A ground-state bootstrap for a spin-½ chain with XX, XZ, YY and ZZ terms

Each site n ∈ ℤ has a spin ½, with Pauli matrices Xₙ, Yₙ, Zₙ, and

H = Σₙ [−XₙXₙ₊₁ + 0.5 XₙZₙ₊₁ − YₙYₙ₊₁ − 0.5 ZₙZₙ₊₁].

Without a trial state, bound ⟨XₙZₙ₊₁⟩ and the energy per site, e, in every translation-invariant ground state.

Bounds are rounded outwards (lower ones down, upper ones up). Widths and percentages come from the printed bounds.

A ground state is stationary and no local operator A can lower its energy, so ⟨[H, A]⟩ = 0 and ⟨A†[H, A]⟩ ≥ 0. Here

[H, Xₙ] = 2i(0.5Xₙ₋₁Yₙ + Yₙ₋₁Zₙ − 0.5Zₙ₋₁Yₙ − 0.5YₙZₙ₊₁ + ZₙYₙ₊₁),
[H, Yₙ] = 2i(−0.5Xₙ₋₁Xₙ − Xₙ₋₁Zₙ + 0.5Zₙ₋₁Xₙ + 0.5XₙZₙ₊₁ − ZₙXₙ₊₁ + 0.5ZₙZₙ₊₁),
[H, Zₙ] = 2i(Xₙ₋₁Yₙ − Yₙ₋₁Xₙ − XₙYₙ₊₁ + YₙXₙ₊₁ − 0.5YₙZₙ₊₁).

A semidefinite program over locally translation-invariant density matrices on three spins gives only ⟨XₙZₙ₊₁⟩ ≥ −0.708. Each line adds one equation, or the real part of one inequality, rescaled and with its strings translated to the origin. It was picked for its gain and brevity, from up to 12 violated ones tried at that step. Its value at the previous optimum and the program's new bound follow. Any last steps that gained almost nothing are left out.
- A = 2Y₁ − iY₁Y₂ + 2iZ₁X₂: ⟨19X₁X₂ − 2X₁Z₂ + 12Y₁Y₂ − 3Z₁X₂ + 10Z₁Z₂ − 8X₁X₃ − 6X₁Z₃⟩ ≥ 8 (was 1.92), and now ⟨XₙZₙ₊₁⟩ ≥ −0.705.
- A = Y₁: ⟨X₁X₂ + X₁Z₂ + Z₁X₂ − Z₁Z₂⟩ = 0 (was −1.38), and now ⟨XₙZₙ₊₁⟩ ≥ −0.643.
- A = 2X₁ − Z₂ − iZ₁Y₂: ⟨6X₁X₂ − X₁Z₂ + 12Y₁Y₂ − 4Z₁X₂ + 5Z₁Z₂ − 4Y₁Y₃ + 2Z₁X₃ − Z₁Z₃⟩ ≥ 4 (was −1.79), and now ⟨XₙZₙ₊₁⟩ ≥ −0.572.
- A = 2X₁ − Z₂ − 2iY₁X₂: ⟨20X₁X₂ + 7X₁Z₂ + 36Y₁Y₂ − 8Z₁X₂ + 24Z₁Z₂ − 8X₁X₃ − 8Y₁Y₃ + 8Z₁X₃⟩ ≥ 8 (was 4.55), and now ⟨XₙZₙ₊₁⟩ ≥ −0.556.

Starting afresh from ⟨XₙZₙ₊₁⟩ ≤ 0.708:
- A = 2Y₂ + iX₁X₂ + iX₁Z₂: ⟨21X₁X₂ − 15X₁Z₂ + 12Y₁Y₂ − Z₁X₂ + 13Z₁Z₂ − 8X₁X₃ + 8X₁Z₃⟩ ≥ 12 (was −10.44), and now ⟨XₙZₙ₊₁⟩ ≤ 0.452.
- A = X₁ + 2X₂ − 2iY₁Z₂: ⟨16X₁X₂ − 17X₁Z₂ + 32Y₁Y₂ + 8Z₁X₂ + 10Z₁Z₂ − 4X₁Z₃ − 16Y₁Y₃ + 4Z₁Z₃⟩ ≥ 12 (was 0.50), and now ⟨XₙZₙ₊₁⟩ ≤ 0.250.
- A = Y₁: ⟨X₁X₂ + X₁Z₂ + Z₁X₂ − Z₁Z₂⟩ = 0 (was 0.76), and now ⟨XₙZₙ₊₁⟩ ≤ 0.218.

Starting afresh from e ≤ 1.725:
- A = 2Z₁ − Z₂ + 2iX₁Y₂: ⟨44X₁X₂ − 17X₁Z₂ + 44Y₁Y₂ + 8Z₁X₂ + 32Z₁Z₂ − 8X₁X₃ + 4X₁Z₃ − 16Y₁Y₃⟩ ≥ 24 (was −91.76), and now e ≤ 0.017.
- A = 2X₁X₂ + Y₁Y₂ − 2Z₁Z₂: ⟨10X₁X₂ − 9X₁Z₂ + 16Y₁Y₂ − 4Z₁X₂ + 5Z₁Z₂ + 8X₁X₃ + 16Y₁Y₃ − 4Z₁Z₃⟩ ≥ 0 (was −19.76), and now e ≤ −0.265.
- A = 2Y₁ + Y₂ + iZ₁X₂: ⟨10X₁X₂ − 5X₁Z₂ + 2Y₁Y₂ − 2Z₁X₂ + 2Z₁Z₂ − 4X₁X₃ + Z₁Z₃⟩ ≥ 3 (was −3.38), and now e ≤ −0.312.

The state may be averaged over complex conjugation and over the Pauli strings that commute with H, which settles many equations. With the remaining ones that fit the window (for single strings A within it), and the inequalities of all A on k adjacent spins, the bounds are as follows. Widths are those of e, relative to the estimate |e| ≈ 1.2095 from the trial state below.

spins | k | equations | ⟨XₙZₙ₊₁⟩ | e | width / |e| | time
3 | 2 | 1 | −0.513 to 0.006 | −1.306 to −0.578 | 60% | 0.09 s
4 | 3 | 14 | −0.440 to −0.200 | −1.306 to −0.837 | 39% | 0.4 s
5 | 3 | 40 | −0.422 to −0.233 | −1.247 to −0.884 | 30% | 0.5 s
6 | 3 | 200 | −0.415 to −0.247 | −1.247 to −0.917 | 27% | 11 s

A matrix-product state of bond dimension 32 has ⟨XₙZₙ₊₁⟩ = −0.3978 and proves e ≤ −1.2095. On six spins:

conditions | ⟨XₙZₙ₊₁⟩
equations only | −0.441 to 0.526
equations, k = 1 | −0.441 to 0.405
equations, k = 2 | −0.424 to −0.037
equations, k = 3 | −0.415 to −0.247
e ≤ −1.2095 only | −0.549 to −0.178
equations, k = 3, e ≤ −1.2095 | −0.414 to −0.335

The interval from commutators, of width 0.168, is 2.2 times narrower than the one from the trial energy, of width 0.371. On six spins positivity alone gives e ≥ −1.247, and commutators add nothing to these digits. Without a trial state, the best bounds are −0.415 ≤ ⟨XₙZₙ₊₁⟩ ≤ −0.247 and −1.247 ≤ e ≤ −0.917. They come from the first table's row for six spins. The programs' certificates are not printed.